Critical couplings of two, three and many bosons with the attraction r·e^(−r) + (1/r)e^(−3r)

In the 3D continuum (ħ = 1), N bosons have H = Σ pᵢ²/2 − gΣ v(rᵢⱼ), with v = r·e^(−r) + (1/r)e^(−3r). Let g(N) be the infimum of the g at which H takes negative values. Bound g(3), and compare with g(2).

Final and intermediate bounds are rounded outwards (lower ones down, upper ones up), with the terms of ⟨v⟩ rounded down and the closing ranges of g inwards. Gaps come from the printed bounds.

1. Reduction to a pair. Since Σ pᵢ² ≥ Σ (pᵢ − pⱼ)²/N, H is at least 2/N of a sum of two-body Hamiltonians with coupling Ng/2. So g(N) ≥ 2g(2)/N. As v ≥ 0, by Birman and Schwinger 1/g(2) is the largest eigenvalue of the s-wave kernel K = √v(r)·min(r, r′)·√v(r′) on r > 0. No eigenvalue is negative, so the largest lies between tr K²/tr K and √(tr K²) ≤ tr K.

2. The trace. tr K = ∫rv dr = 2 + 1/3 = 7/3, so g(2) ≥ 0.4285 and g(3) ≥ 2·0.4285/3 = 857/3000 ≥ 0.2856.

3. The trace of the square. tr K² = 2∫vI dr, where I = ∫₀ʳ s²v ds = 55/9 − (6 + 6r + 3r² + r³)e^(−r) − (1/9 + r/3)e^(−3r). The 1/r terms give ∫Σ c·e^(−ar)dr/r = −Σ c ln a, as Σc = 0. Collecting equal exponents, tr K² = 2(55/9 − 39/8 − 125/72 − 1/18 − (55/9)·ln(3) + 6·ln(4) + (1/9)·ln(6)) ≈ 2.4951. So 0.6330 ≤ 1/√(tr K²) ≤ g(2) ≤ tr K/tr K² ≤ 0.9352, and g(3) ≥ 2·0.6330/3 = 0.422.

4. Three bosons. In exp(−(1/8)(r₁₂ + r₁₃ + r₂₃)), integrating out the third particle gives r₁₂ the density (r²/56 + r³/224 + r⁴/2688)e^(−r/2), so ⟨v⟩ ≥ 0.021164 + 0.014109 + 0.003919 + 0.001457 + 0.000208 + 0.000014 = 0.040871. By parts, the kinetic energy for each pair is (1/8)⟨1/r⟩ = 5/224, and ⟨H⟩ < 0 once g⟨v⟩ exceeds it. So g(3) ≤ (5/224)/0.040871 ≤ 0.5462.

5. Many bosons. With all in e^(−r/3), r₁₂ has the density (r²/54 + r³/81 + 2r⁴/729)e^(−2r/3), so ⟨v⟩ ≥ 0.0144 + 0.02304 + 0.01536 + 0.001377 + 0.000500 + 0.000091 = 0.054768. The relative kinetic energy is (1/18)(N − 1), against gN(N − 1)⟨v⟩/2. So N·g(N) ≤ (1/9)/0.054768 ≤ 2.029, while step 1 gives N·g(N) ≥ 1.266.

Result: 0.422 ≤ g(3) ≤ 0.5462. Relative to the lower bound on g(2), 0.6330, the gaps are 41.2% (trace) and 19.6% (trace of the square). For 0.5462 < g < 0.6330, three bind and two don't. For 0.4058 < g < 0.422, five have negative energy and three don't. Numerically g(2) ≈ 0.6482 (uncertified).

Second case. N bosons have H = Σ pᵢ²/2 − gΣ v(rᵢⱼ), with v = r·e^(−r) + (6/r)e^(−3r).

1. Reduction to a pair. As in the last case.

2. The trace. tr K = ∫rv dr = 2 + 2 = 4, so g(2) ≥ 0.25 and g(3) ≥ 2·0.25/3 = 1/6 ≥ 0.1666.

3. The trace of the square. tr K² = 2∫vI dr, where I = ∫₀ʳ s²v ds = 20/3 − (6 + 6r + 3r² + r³)e^(−r) − (2/3 + 2r)e^(−3r). Collecting equal exponents, tr K² = 2(20/3 − 39/8 − 125/12 − 2 − 40·ln(3) + 36·ln(4) + 4·ln(6)) ≈ 5.0083. So 0.4468 ≤ 1/√(tr K²) ≤ g(2) ≤ tr K/tr K² ≤ 0.7987, and g(3) ≥ 2·0.4468/3 = 1117/3750 ≥ 0.2978.

4. Three bosons. In exp(−(1/6)(r₁₂ + r₁₃ + r₂₃)), integrating out the third particle gives r₁₂ the density (8r²/189 + 8r³/567 + 8r⁴/5103)e^(−2r/3), so ⟨v⟩ ≥ 0.032914 + 0.026331 + 0.008777 + 0.018890 + 0.003434 + 0.000312 = 0.090658. By parts, the kinetic energy for each pair is (1/6)⟨1/r⟩ = 5/126, and ⟨H⟩ < 0 once g⟨v⟩ exceeds it. So g(3) ≤ (5/126)/0.090658 ≤ 0.4378.

5. Many bosons. With all in e^(−0.4r), r₁₂ has the density (0.032r² + 0.0256r³ + 64r⁴/9375)e^(−0.8r), so ⟨v⟩ ≥ 0.018289 + 0.032515 + 0.024085 + 0.013296 + 0.005598 + 0.001178 = 0.094961. The relative kinetic energy is 0.08(N − 1), against gN(N − 1)⟨v⟩/2. So N·g(N) ≤ 0.16/0.094961 ≤ 1.685, while step 1 gives N·g(N) ≥ 0.8936.

Result: 0.2978 ≤ g(3) ≤ 0.4378. Relative to the lower bound on g(2), 0.4468, the gaps are 60.7% (trace) and 31.3% (trace of the square). For 0.4378 < g < 0.4468, three bind and two don't. For 0.2809 < g < 0.2978, six have negative energy and three don't. Numerically g(2) ≈ 0.4862 (uncertified).

Third case. N bosons have H = Σ pᵢ²/2 − gΣ v(rᵢⱼ), with v = r·e^(−r) + (27/r)e^(−3r).

1. Reduction to a pair. As in the last case.

2. The trace. tr K = ∫rv dr = 2 + 9 = 11, so g(2) ≥ 0.09090 and g(3) ≥ 2·0.09090/3 = 0.0606.

3. The trace of the square. tr K² = 2∫vI dr, where I = ∫₀ʳ s²v ds = 9 − (6 + 6r + 3r² + r³)e^(−r) − (3 + 9r)e^(−3r). Collecting equal exponents, tr K² = 2(9 − 39/8 − 375/8 − 81/2 − 243·ln(3) + 162·ln(4) + 81·ln(6)) ≈ 38.999. So 0.1601 ≤ 1/√(tr K²) ≤ g(2) ≤ tr K/tr K² ≤ 0.2821, and g(3) ≥ 2·0.1601/3 ≥ 0.1067.

4. Three bosons. In exp(−(r₁₂ + r₁₃ + r₂₃)), integrating out the third particle gives r₁₂ the density (64r²/7 + 128r³/7 + 256r⁴/21)e^(−4r), so ⟨v⟩ ≥ 0.0877 + 0.1404 + 0.0936 + 5.0379 + 2.8788 + 0.8225 = 9.0609. By parts, the kinetic energy for each pair is ⟨1/r⟩ = 10/7, and ⟨H⟩ < 0 once g⟨v⟩ exceeds it. So g(3) ≤ (10/7)/9.0609 ≤ 0.1577.

5. Many bosons. With all in e^(−5r/2), r₁₂ has the density (125r²/16 + 625r³/16 + 3125r⁴/48)e^(−5r), so ⟨v⟩ ≥ 0.036 + 0.120 + 0.167 + 3.295 + 4.119 + 2.574 = 10.311. The relative kinetic energy is (25/8)(N − 1), against gN(N − 1)⟨v⟩/2. So N·g(N) ≤ (25/4)/10.311 ≤ 0.6062, while step 1 gives N·g(N) ≥ 0.3202.

Result: 0.1067 ≤ g(3) ≤ 0.1577. Relative to the lower bound on g(2), 0.1601, the gaps are 60.6% (trace) and 31.9% (trace of the square). For 0.1577 < g < 0.1601, three bind and two don't. For 0.1011 < g < 0.1067, six have negative energy and three don't. Numerically g(2) ≈ 0.1704 (uncertified).